An exciton in a spherical nanocrystal with an ionized acceptor

An electron (1) and a hole (2) have the mass ratio m₂/m₁ = 4. In excitonic units, without image forces, H = −0.4∇₁² − 0.1∇₂² + 2/r₁ − 2/r₂ − 1/r₁₂, in the continuum ball r < 0.25, with ψ = 0 at its wall. Enclose E, the lowest L = 0 level.

Bounds are rounded outwards (lower ones, floors and orbital energies down, and upper ones and Ritz values up). Gaps and differences come from the printed numbers.

With T₁ and T₂ the kinetic terms, 0.1T₁ + 0.005T₂ − 1/r₁₂ is hydrogen-like with 1/μ = 0.081, so it's at least −μ/2 ≥ −6.2. The rest, with 0.9T₁ and 0.995T₂, has independent particles. Their orbitals, bounded by local energies and named as in hydrogen, put floors under the first levels. The last column is an estimate from above, from the largest basis below.
level | orbitals | their energies | floor | Ritz value
1 | 1s 1s | 75.7, −6.8 | 62.7 | 67.7
2 | 1s 2s | 75.7, 36.9 | 106.4 | 112.6
3 | 2p 2p | 130.9, 16.8 | 141.5 | 153.3
4 | 1s 3s | 75.7, 112.6 | 182.1 | 188.6
5 | 2p 3p | 130.9, 75.8 | 200.5 | 213.0
Given a floor ρ under level 2, Temple's inequality is E ≥ ⟨H⟩ − variance/(ρ − ⟨H⟩) for ⟨H⟩ < ρ. Lehmann's method optimizes it, and can use any later floor that exceeds the previous level's Ritz value, as at levels 2, 3, 4 and 5.

Let x₁, x₂ and x₁₂ be the distances in units of the radius. Trial functions are (1 − x₁)(1 − x₂) times a polynomial Q in them.
Q = 1 has, in the unit ball, ⟨−½∇₁²⟩ = 5, ⟨−½∇₂²⟩ = 5, ⟨1/x₁⟩ = 5/2, ⟨1/x₂⟩ = 5/2 and ⟨1/x₁₂⟩ = 25/14. In H these count 12.8, 3.2, 8, −8 and −4 times. So ⟨H⟩ ≈ 64.00 + 16.00 + 20.00 − 20.00 − 7.14, and E ≤ 72.9. With variance 1762, Temple subtracts 1762/33.54: E ≥ 20.3, which is weaker than level 1's floor.
Q = 4 + x₁ − 3x₂ − x₁₂ has ⟨−½∇₁²⟩ = 81147/16102, ⟨−½∇₂²⟩ = 101871/16102, ⟨1/x₁⟩ = 19508/8051, ⟨1/x₂⟩ = 26348/8051 and ⟨1/x₁₂⟩ = 16816/8051. So ⟨H⟩ ≈ 64.51 + 20.25 + 19.38 − 26.18 − 8.35, and E ≤ 69.7. With variance 1133, Temple subtracts 1133/36.79: E ≥ 38.8, which is weaker than level 1's floor.
Q = −15 − 15x₁ + 22x₂ + 3x₁₂ + 9x₁² + 4x₁x₂ − 10x₂² + 2x₁x₁₂ − 2x₂x₁₂ − x₁₂² has ⟨−½∇₁²⟩ ≈ 4.96727, ⟨−½∇₂²⟩ ≈ 6.37278, ⟨1/x₁⟩ ≈ 2.35334, ⟨1/x₂⟩ ≈ 3.37478 and ⟨1/x₁₂⟩ ≈ 2.00089. So ⟨H⟩ ≈ 63.58 + 20.39 + 18.83 − 27.00 − 8.00, and E ≤ 67.8. With variance 98.19, Temple subtracts 98.19/38.6: E ≥ 65.2.

All Q up to a given degree, with gaps relative to ⟨1/r₁₂⟩ ≈ 7.93:
degree | functions | level whose floor is used | Lehmann lower | Ritz upper | relative gap | seconds, given the integrals
0 | 1 | 2 | 20 | 72.9 | 6.7 | 0.008
1 | 4 | 2 | 43 | 69.3 | 3.3 | 0.01
2 | 10 | 2 | 66.3 | 67.786 | 0.19 | 0.02
3 | 20 | 4 | 67.636 | 67.6942 | 0.0073 | 0.02
4 | 35 | 5 | 67.6867 | 67.68895 | 2.8e-4 | 0.02
5 | 56 | 5 | 67.68866 | 67.6887803 | 1.5e-5 | 0.02
7 | 120 | 5 | 67.6887710 | 67.68877386 | 3.6e-7 | 0.05
9 | 220 | 5 | 67.68877330 | 67.68877377 | 5.9e-8 | 0.09
The first of these printed bounds to beat the floor 62.7 is at degree 2.

At degree 5, keeping only some powers of x₁₂, with the best Ritz value standing for E:
powers | functions | Lehmann | Ritz | E − Lehmann | Ritz − E
0 only | 21 | 67.45 | 67.789 | 0.24 | 0.10
0, 2, 4 | 34 | 67.58 | 67.702 | 0.11 | 0.013
0, 1 | 36 | 67.681 | 67.6913 | 0.0078 | 0.0025

The best function's kinetic energies are 63.56 and 20.52, and the central charge contributes 18.69 and −27.16 (uncertified). As the radius varies:
radius | lower | upper
0.15 | 203.672 | 203.673
0.2 | 110.511 | 110.512
0.25 | 67.688 | 67.689
0.3 | 44.547 | 44.548